Lower bounds from spin-reflection positivity for a C₁₂H₁₂ hydrocarbon with one square in the Pariser–Parr–Pople model

The molecule is C₁₂H₁₂, with the SMILES C=CC=CC=CC(=C)C1=CC=C1. Its 12 carbons, numbered in that order, have one π orbital each, and the 12 bonds are 1–2–…–8, 9–10–11–12, 7–9 and 9–12. The Hamiltonian is H = −Σ tᵢⱼhᵢⱼ + U Σ nᵢ↑nᵢ↓ + Σ Vᵢⱼ(nᵢ − 1)(nⱼ − 1), where hᵢⱼ = Σσ (c†ᵢσ cⱼσ + h.c.) hops along a bond. The hopping tᵢⱼ is 2.6 eV on 1–2, 3–4, 5–6 and 7–8, 2.2 eV on 2–3, 4–5, 6–7 and 7–9, and 2.4 eV on the other bonds, with U = 11.13 eV. The geometry is idealized as flat, with bonds of 1.4 Å, regular rings, radial bonds from the rings and 120° angles in the chains; 1–2–3–4, 2–3–4–5, 3–4–5–6, 4–5–6–7, 5–6–7–9 and 6–7–9–10 are trans. The last sum has each pair of atoms once. At r Å apart, Vᵢⱼ is the Mataga–Nishimoto form U/(1 + Ur/14.4) rounded to 0.01 eV, which at the shortest distances gives 5.35 eV at 1.40 Å, 4.40 eV at 1.98 Å and 3.87 eV at 2.425 Å.

E(M) is the lowest energy of this finite lattice model with 12 π electrons and Sᶻ = M, that is, with total spin at least M. We certify these energies and the spin gap.

Bounds are rounded outwards (lower ones down, upper ones up), unless marked ≈. Differences and percentages come from the printed numbers, and errors marked < are rounded up.

Atoms 1, 3, 5, 7, 10 and 12 form one sublattice, against six in the other, and we start from half the difference, M = 0. Exchange particles and holes for the down spins, with a sign on one sublattice. A state becomes a 924×924 matrix W, indexed by the occupations a of six up electrons and b of six down holes. H acts as L(W) = TW + WT + D∘W, where T is the spinless hopping, ∘ multiplies entries, and D(a, b) = ½Σᵢⱼ Vᵢⱼ(aᵢ − bᵢ)(aⱼ − bⱼ) with Vᵢᵢ = 11.13 eV. Moving one electron from atom 1 to 2 costs D = 11.13 − 5.35 = 5.78 eV. The matrix V has no eigenvalue below 4.55 eV, so the cross term −a·Vb is minus a Gram matrix.

Replacing a Hermitian W by |W| can't raise that term and changes no other, so some lowest state has W₀ ⪰ 0 (Lieb). If W ≻ 0 and L(W) ⪰ eW, then E(0) tr(W₀W) = tr(W₀L(W)) ≥ e tr(W₀W). This matrix form of Barta's bound needs only 924×924 factorizations for 853,776 amplitudes. The Hückel levels are ±5.350, ±4.415, ±3.657, ±2.575, ±1.149 and 0 (twice) eV. W = 1 has L(W) = 2T, so the lowest six give e ≈ 2×(−17.146) = −34.292 eV. The best determinant found gives −18.83344 eV and a converged Lanczos vector −21.27528 eV. Errors below are measured from the latter, as shares of the correlation energy between the two, 2.44184 eV.

The matrix exp(−βT) is a projected spin-density-wave state, and multiplying its entries by exp(−gD), a Jastrow factor, keeps it positive (β and g are in 1/eV). With tr W² = 1 and δ = 10⁻⁷ added to the diagonal, the largest e and the Rayleigh quotient bracket E(0) (a dash is below −100):

β | g = 0 | g = 0.02 | g = 0.05 | g = 0.07 | g = 0.1
0.15 | [−24.9, −15.6] | [−25.6, −14.7] | [−26.5, −13.2] | [−27.2, −12.2] | [−28.1, −10.7]
0.3 | [−73, −19.2] | [−30.3, −19.2] | [−23.2, −18.7] | [−23.8, −18.0] | [−24.9, −16.6]
0.4 | [–, −19.2] | [−64, −19.8] | [−22.9, −19.9] | [−22.7, −19.6] | [−23.8, −18.6]
0.7 | [–, −18.1] | [–, −19.4] | [−43, −20.50] | [−26.9, −20.75] | [−23.6, −20.47]
1.5 | [–, −17.3] | [–, −18.8] | [−70, −20.31] | [−51, −20.80] | [−40, −20.83]
3 | [–, −17.1] | [–, −18.7] | [−89, −20.2] | [−65, −20.76] | [−49, −20.82]

The best lower bound here, at β = 0.4 and g = 0.07, errs by 58%, and the best upper bound, at β = 1.5 and g = 0.1, by 18%. The latter state's own lower bound is worse than that of W = 1. Lanczos vectors grown from W = 1 needn't be positive, so δ is tuned for their lower bounds.

steps | least eigenvalue of W | δ | E(0) ≥ | error | E(0) ≤ | error
4 | −0.02 | 0.1 | −27.17 | 241% | −17.359 | 160%
8 | −0.01 | 0.1 | −24.14 | 117% | −20.560 | 29%
12 | −0.006 | 0.1 | −27.83 | 268% | −21.178 | 4.0%
16 | −0.002 | 0.03 | −28.84 | 310% | −21.2688 | 0.27%
24 | −4×10⁻⁵ | 3×10⁻⁴ | −23.35 | 85% | −21.27524 | 0.0016%
32 | −5×10⁻⁶ | 10⁻⁴ | −22.54 | 52% | −21.27528 | <0.0005%

After 105 Lanczos steps, W's eigenvalues begin 0.602, 0.600, 0.191, 0.191 and 0.158, and 32 of the 924 are below 10⁻⁷. With δ = 10⁻⁹ it proves −21.27531 ≤ E(0) ≤ −21.27528 eV, in 12 s. Other sectors go the same way.

M | size of W | free electrons | E(M) ≥ | E(M) ≤ | E(M) − E(M − 1)
0 | 924 | −34.292 | −21.2754 | −21.2752 | –
1 | 792 | −34.292 | −20.8228 | −20.8226 | [0.4524, 0.4528]
2 | 495 | −31.994 | −19.1913 | −19.1912 | [1.6313, 1.6316]
3 | 220 | −26.844 | −15.9052 | −15.9051 | [3.2860, 3.2862]
4 | 66 | −19.530 | −11.4317 | −11.4316 | [4.4734, 4.4736]
5 | 12 | −10.700 | −6.3882 | −6.3881 | [5.0434, 5.0436]
6 | 1 | 0.000 | 0.0000 | 0.0000 | [6.3881, 6.3882]

So the ground state is a singlet, and the lowest state of higher spin is 0.4524 to 0.4528 eV above it, against 0.000 eV for free electrons.